Exactly solvable pieces for the SU(3) Heisenberg model on the hyperhoneycomb lattice, J = (1, 2/3)

SU(3) spins, each with three colours, sit on the infinite hyperhoneycomb lattice (the three-coordinated net (10,3)-b). Its 3D cell has four sites (A1 to A4), and A2(0,1,0) is A2 shifted by (0,1,0) cells. Each cell's six bonds form two symmetry classes:
class 1, J₁ = 1: A1–A4, A2–A3 (making dimers)
class 2, J₂ = 2/3: A1–A2, A1–A2(0,1,0), A3–A4(0,0,−1), A3–A4(1,0,−1) (making chains)
H = Σ J Pᵢⱼ counts each bond once, and Pᵢⱼ swaps two sites' colours. Bound the ground-state energy per site, e.

Decimal bounds are rounded outwards (lower ones down, upper ones up). Gaps and percentages come from the printed numbers.

Let pₖ be the mean of ⟨P⟩ over class k. The classes have 1/2 and 1 bonds per site, so e = (1/2)p₁ + (2/3)p₂. An operator inequality on a small piece, averaged over its symmetry copies, constrains p₁ and p₂ in any state. Minimizing e under such constraints gives a lower bound. A piece's sites are numbered as listed. The sum C of all swaps within a set equals Σ (column − row) over the boxes of its Young diagram, which has at most three rows, and subsets' diagrams combine by the Littlewood–Richardson rule. Diagrams are given by row lengths, in the order of the C terms.

Single bonds allow −1 ≤ p₁, p₂ ≤ 1, so e ≥ −7/6, with the optimum p = (−1, −1).

Stars.
(a) On the three-arm star {A1, A2, A4, A2(0,1,0)}, P₁₂+P₁₃+P₁₄ = C(1…4) − C(2…4) has minimum −2, at [2,1,1] [2,1] (C = −2, 0), and next −1, at [3,1] [3] (C = 2, 3). Its bonds 1–3 (class 1) and 1–2, 1–4 (class 2) give p₁ + 2p₂ ≥ −2, which the last optimum's −3 violates.
By p₁ ≥ −1 and (a), e = (1/6)p₁ + (1/3)(p₁ + 2p₂) ≥ −1/6 − 2/3 = −5/6, now at p = (−1, −1/2).

Trial states give upper bounds.
A group of n sites, antisymmetrized in n colours, has P = −1 inside. Between groups of n and m sites with s colours in common, ⟨P⟩ = s/(nm).
Colour {A1, A4} with 1,2 and {A2, A3} with 1,3, and repeat in every cell. Then p₁ = −1 and p₂ = 1/4, so e ≤ −1/3 < −0.3333.
Random colours have e = 7/18, and the trial state gains 13/18 on that.

Each row keeps the pieces above it, except in the last column. Gaps run from the exact fractions above to the −1/3 of the trial state, relative to that gain.
pieces added | inequalities kept for these pieces (the strongest for each left side) | e ≥ | gap | e ≥ from these and single bonds
single bonds | 4 | −1.1667 | 115% | −1.1667
stars | 3 | −0.8334 | 69% | −0.8334
Of the inequalities kept in all rows together, two aren't printed above, as no bound in the table needs them.

So −0.8334 ≤ e ≤ −0.3333. The trial state leaves slack 0 in p₁ ≥ −1 and 3/2 in (a). Multiplied by 1/6 and 1/3, that is 0% and 100% of the gap of 1/2. With e ≤ −1/3, the inequalities above force p₁ ≤ 0.667; p₂ ≤ 0.250.

Varying J₂ alone needs no new inequality. The bound is then a broken line:
J₂ | optimal p | e ≥
0 to 1 | (−1, −1/2) | −1/2 − (1/2)J₂
1 to 2 | (0, −1) | −J₂